From DQG towards DQG+T1+T2, one inequality at a time: triplet AsH₂⁺ with As–H at 2.6 Å, (6e, 6o)

The model geometry, chosen for the triplet, is C2v, with these bond lengths in Å: each As–H 1.51. Angle: H1–As–H2 122°. From there As–H1 and As–H2 are set to 2.6 Å, the pieces moving rigidly. H is the Coulomb Hamiltonian of 6 electrons in the 6 natural orbitals of a ³B₁ CASSCF/cc-pVTZ solution, with 14 inner orbitals (7 a₁, 1 a₂, 3 b₁, 3 b₂) kept full. This finite model is defined by its integrals in double precision, and its lower bounds say nothing about the continuum.

Orbitals (C2v labels; main atomic weights):
1 (a₁): As 4s
2 (b₂): σ(As–H); H 1s 57%, As 4p 42%
3 (a₁): σ(As–H); H 1s 68%, As 4p 30%
4 (b₁): As 4pπ
5 (a₁): σ*(As–H); As 4p 68%, H 1s 29%
6 (b₂): σ*(As–H); As 4p 57%, H 1s 41%

The determinant Φ with occupations |221100⟩ and unpaired spins up lies at −2234.7895 hartree. E is H's lowest triplet eigenvalue, in millihartree (mEh) from there, and −E will be called the correlation energy. Starting from the DQG lower bound, how much does each short violated inequality of type T1 or T2 buy?

Energy bounds are rounded outwards (lower ones down, upper ones up). The gaps and percentages that follow come from the printed numbers.

⟨H⟩ is linear in the one- and two-electron density matrices (the moments), so its minimum under conditions that every state obeys is a lower bound, here certified in interval arithmetic. The minimizing moments are called the optimum. With annihilators a, occupations n = a†a and their total N, ⟨B†B⟩ ≥ 0 for any linear combination B of monomials aa (D), a†a† (Q) or a†a (G). For aaa (T1) or a†aa (T2), the three-electron terms cancel in ⟨B†B + BB†⟩ ≥ 0. With S_z = S = 1, the sum rules are ⟨X(N↑ − 4)⟩ = ⟨X(N↓ − 2)⟩ = ⟨XS₊⟩ = 0 for X = 1 or a†a.

Full CI (51 ³B₁ functions) gives a state Ψ with the leading weights |221100⟩ 0.644, |202110⟩ 0.101, |211101⟩ 0.092, |210111⟩ 0.065, |201102⟩ 0.030, |201120⟩ 0.021 and occupations 1.970, 1.512, 1.013, 1.000, 0.257, 0.249. Ψ proves E ≤ −140.0047 and is numerically exact, so a lower bound's gap to that is its own slack. DQG gives E ≥ −146.21, a gap of 4.4% of the correlation energy, and DQG+T1+T2 gives E ≥ −140.1967 (0.14%, in 1.5 s). Each step below finds a few monomials that expose a violation in the last optimum, imposes the condition on all their combinations (a small block of its matrix), and minimizes again. Progress is given as a share of the way from DQG to DQG+T1+T2. Moments are uncertified, and those of the DQG optimum include the occupations 1.949, 1.491, 1.020, 0.989, 0.301, 0.250.

Step 1. The optimum violates T1 on orbitals 4 [As 4pπ] and 5 [σ*(As–H)]. For B = a₅↑a₄↓a₄↑ (braces are anticommutators), {B†, B} = n₄↑n₄↓n₅↑ + (1−n₄↑)(1−n₄↓)(1−n₅↑) = 1 − n₄↑ − n₄↓ − n₅↑ + n₄↑n₄↓ + n₄↑n₅↑ + n₄↓n₅↑ has the rounded mean 0.000 in Ψ, but −0.009 in that optimum. Then E ≥ −146.16, up by 0.05, and 0.8% of the way.

Step 2. The optimum violates T1 on orbitals 3 [σ(As–H)], 4 [As 4pπ] and 5 [σ*(As–H)]. Take B₁ = a₅↑a₄↓a₄↑ and B₂ = a₄↓a₄↑a₃↑.
rounded mean of | Ψ | after step 1
{B₁†, B₁} = n₄↑n₄↓n₅↑ + (1−n₄↑)(1−n₄↓)(1−n₅↑) = 1 − n₄↑ − n₄↓ − n₅↑ + n₄↑n₄↓ + n₄↑n₅↑ + n₄↓n₅↑ | 0.000 | 0.000
{B₂†, B₂} = n₃↑n₄↑n₄↓ + (1−n₃↑)(1−n₄↑)(1−n₄↓) | 0.000 | 0.000
{B₁†, B₂} = [n₄↑n₄↓ − (1−n₄↑)(1−n₄↓)]a†₅↑a₃↑ = −(1 − n₄↑ − n₄↓)a†₅↑a₃↑ | 0.000 | 0.011
In the last column B₁ has a mean square of about zero, which by Cauchy–Schwarz leaves no room for such a cross term. For B = B₁ − B₂, ⟨B†B + BB†⟩ = 0.000 + 0.000 − 2×0.011 = −0.022, against 0.000 in Ψ. Then E ≥ −146.02, up by 0.14, and 3.2% of the way.

Step 3. The optimum violates T2 on orbitals 1 [As 4s] and 4 [As 4pπ]. For B = a†₁↓a₄↓a₁↑, {B†, B} = n₁↑(1−n₁↓)n₄↓ + (1−n₁↑)n₁↓(1−n₄↓) = n₁↓ − n₁↑n₁↓ + n₁↑n₄↓ − n₁↓n₄↓ has the mean 0.002 in Ψ, but −0.005 in that optimum. Then E ≥ −145.91, up by 0.11, and 5.0% of the way.

Step 4. The optimum violates T2 on orbitals 1 [As 4s] and 6 [σ*(As–H)]. For B = a†₁↓a₆↓a₁↑, {B†, B} = n₁↑(1−n₁↓)n₆↓ + (1−n₁↑)n₁↓(1−n₆↓) = n₁↓ − n₁↑n₁↓ + n₁↑n₆↓ − n₁↓n₆↓ has the mean 0.002 in Ψ, but −0.004 in that optimum. Then E ≥ −145.85, up by 0.06, and 6.0% of the way.

Step 5. The optimum violates T1 on orbitals 1 [As 4s], 2, 3 [σ(As–H)] and 5, 6 [σ*(As–H)]. Take B₁ = a₆↓a₂↑a₁↑ and B₂ = a₅↓a₃↑a₁↑.
rounded mean of | Ψ | after step 4
{B₁†, B₁} = n₁↑n₂↑n₆↓ + (1−n₁↑)(1−n₂↑)(1−n₆↓) = 1 − n₁↑ − n₂↑ − n₆↓ + n₁↑n₂↑ + n₁↑n₆↓ + n₂↑n₆↓ | 0.0480 | 0.0310
{B₂†, B₂} = n₁↑n₃↑n₅↓ + (1−n₁↑)(1−n₃↑)(1−n₅↓) | 0.0225 | 0.0077
{B₁†, B₂} = [n₁↑ + (1−n₁↑)]a†₂↑a†₆↓a₅↓a₃↑ = a†₂↑a†₆↓a₅↓a₃↑ | −0.0280 | −0.0194
In the last column the cross term's size exceeds the Cauchy–Schwarz limit √(0.0310×0.0077) = 0.0154. For B = B₁ + 2B₂, ⟨B†B + BB†⟩ = 0.0310 + 4×0.0077 − 4×0.0194 = −0.0158, against 0.0260 in Ψ. Then E ≥ −145.83, up by 0.02, and 6.3% of the way.

Step 6. The optimum violates T2 on orbitals 1 [As 4s], 3 [σ(As–H)] and 5 [σ*(As–H)]. Take B₁ = a†₁↓a₅↑a₁↑ and B₂ = a†₁↓a₃↑a₁↑.
rounded mean of | Ψ | after step 5
{B₁†, B₁} = n₁↑(1−n₁↓)n₅↑ + (1−n₁↑)n₁↓(1−n₅↑) = n₁↓ − n₁↑n₁↓ + n₁↑n₅↑ − n₁↓n₅↑ | 0.005 | 0.003
{B₂†, B₂} = n₁↑(1−n₁↓)n₃↑ + (1−n₁↑)n₁↓(1−n₃↑) | 0.002 | −0.001
{B₁†, B₂} = [n₁↑(1−n₁↓) − (1−n₁↑)n₁↓]a†₅↑a₃↑ = (n₁↑ − n₁↓)a†₅↑a₃↑ | −0.001 | −0.005
The last column's −0.001 for B₂ is already impossible, and the cross term makes it worse. For B = B₁ + B₂, ⟨B†B + BB†⟩ = 0.003 − 0.001 − 2×0.005 = −0.008, against 0.005 in Ψ. Then E ≥ −145.79, up by 0.04, and 7.0% of the way.

Step 7. The optimum violates T2 on orbitals 1 [As 4s], 2 [σ(As–H)] and 6 [σ*(As–H)]. Take B₁ = a†₁↓a₆↑a₁↑ and B₂ = a†₁↓a₂↑a₁↑.
rounded mean of | Ψ | after step 6
{B₁†, B₁} = n₁↑(1−n₁↓)n₆↑ + (1−n₁↑)n₁↓(1−n₆↑) = n₁↓ − n₁↑n₁↓ + n₁↑n₆↑ − n₁↓n₆↑ | 0.0034 | 0.0052
{B₂†, B₂} = n₁↑(1−n₁↓)n₂↑ + (1−n₁↑)n₁↓(1−n₂↑) | 0.0037 | −0.0006
{B₁†, B₂} = [n₁↑(1−n₁↓) − (1−n₁↑)n₁↓]a†₆↑a₂↑ = (n₁↑ − n₁↓)a†₆↑a₂↑ | −0.0014 | −0.0056
The last column's −0.0006 for B₂ is already impossible, and the cross term makes it worse. For B = B₁ + B₂, ⟨B†B + BB†⟩ = 0.0052 − 0.0006 − 2×0.0056 = −0.0066, against 0.0043 in Ψ. Then E ≥ −145.72, up by 0.07, and 8.1% of the way.

Step 8. The optimum violates T1 on orbitals 1 [As 4s], 2, 3 [σ(As–H)] and 5, 6 [σ*(As–H)]. Take B₁ = a₃↓a₂↑a₁↑, B₂ = a₆↑a₃↓a₁↑ and B₃ = a₆↓a₅↑a₁↑.
rounded mean of | Ψ | after step 7
{B₁†, B₁} = n₁↑n₂↑n₃↓ + (1−n₁↑)(1−n₂↑)(1−n₃↓) = 1 − n₁↑ − n₂↑ − n₃↓ + n₁↑n₂↑ + n₁↑n₃↓ + n₂↑n₃↓ | 0.064 | 0.087
{B₂†, B₂} = n₁↑n₃↓n₆↑ + (1−n₁↑)(1−n₃↓)(1−n₆↑) | 0.066 | 0.068
{B₃†, B₃} = n₁↑n₅↑n₆↓ + (1−n₁↑)(1−n₅↑)(1−n₆↓) | 0.046 | 0.035
{B₁†, B₂} = −[n₁↑n₃↓ − (1−n₁↑)(1−n₃↓)]a†₂↑a₆↑ = (1 − n₁↑ − n₃↓)a†₂↑a₆↑ | 0.002 | −0.003
{B₁†, B₃} = [n₁↑ + (1−n₁↑)]a†₂↑a†₃↓a₆↓a₅↑ = a†₂↑a†₃↓a₆↓a₅↑ | −0.023 | −0.030
{B₂†, B₃} = [n₁↑ + (1−n₁↑)]a†₃↓a†₆↑a₆↓a₅↑ = a†₃↓a†₆↑a₆↓a₅↑ | −0.048 | −0.047
For B = B₁ + 2B₂ + 3B₃, the last column gives ⟨B†B + BB†⟩ = 0.087 + 4×0.068 + 9×0.035 − 4×0.003 − 6×0.030 − 12×0.047 = −0.082, against 0.036 in Ψ. Then E ≥ −145.63, up by 0.09, and 9.6% of the way.

Some later steps, taken in the same way:
step | type | the block's lowest eigenvalue | E ≥ | of the way | gap over −E
10 | T2 | −0.0037 | −145.52 | 11% | 3.9%
15 | T1 | −0.0042 | −145.19 | 17% | 3.7%
20 | T2 | −0.0017 | −144.89 | 22% | 3.5%
30 | T1 | −0.0020 | −144.54 | 28% | 3.2%
40 | T1 | −0.0031 | −144.13 | 35% | 2.9%

At step 10, withdrawing the block of step 1, 2, 3, 4, 5, 6, 7 or 8 would cost under 0.01, 0.14, under 0.01, under 0.01, 0.01, 0.07, 0.05 or 0.06 mEh. After step 40, the whole matrices still have an eigenvalue of −0.011 in T1 and −0.015 in T2.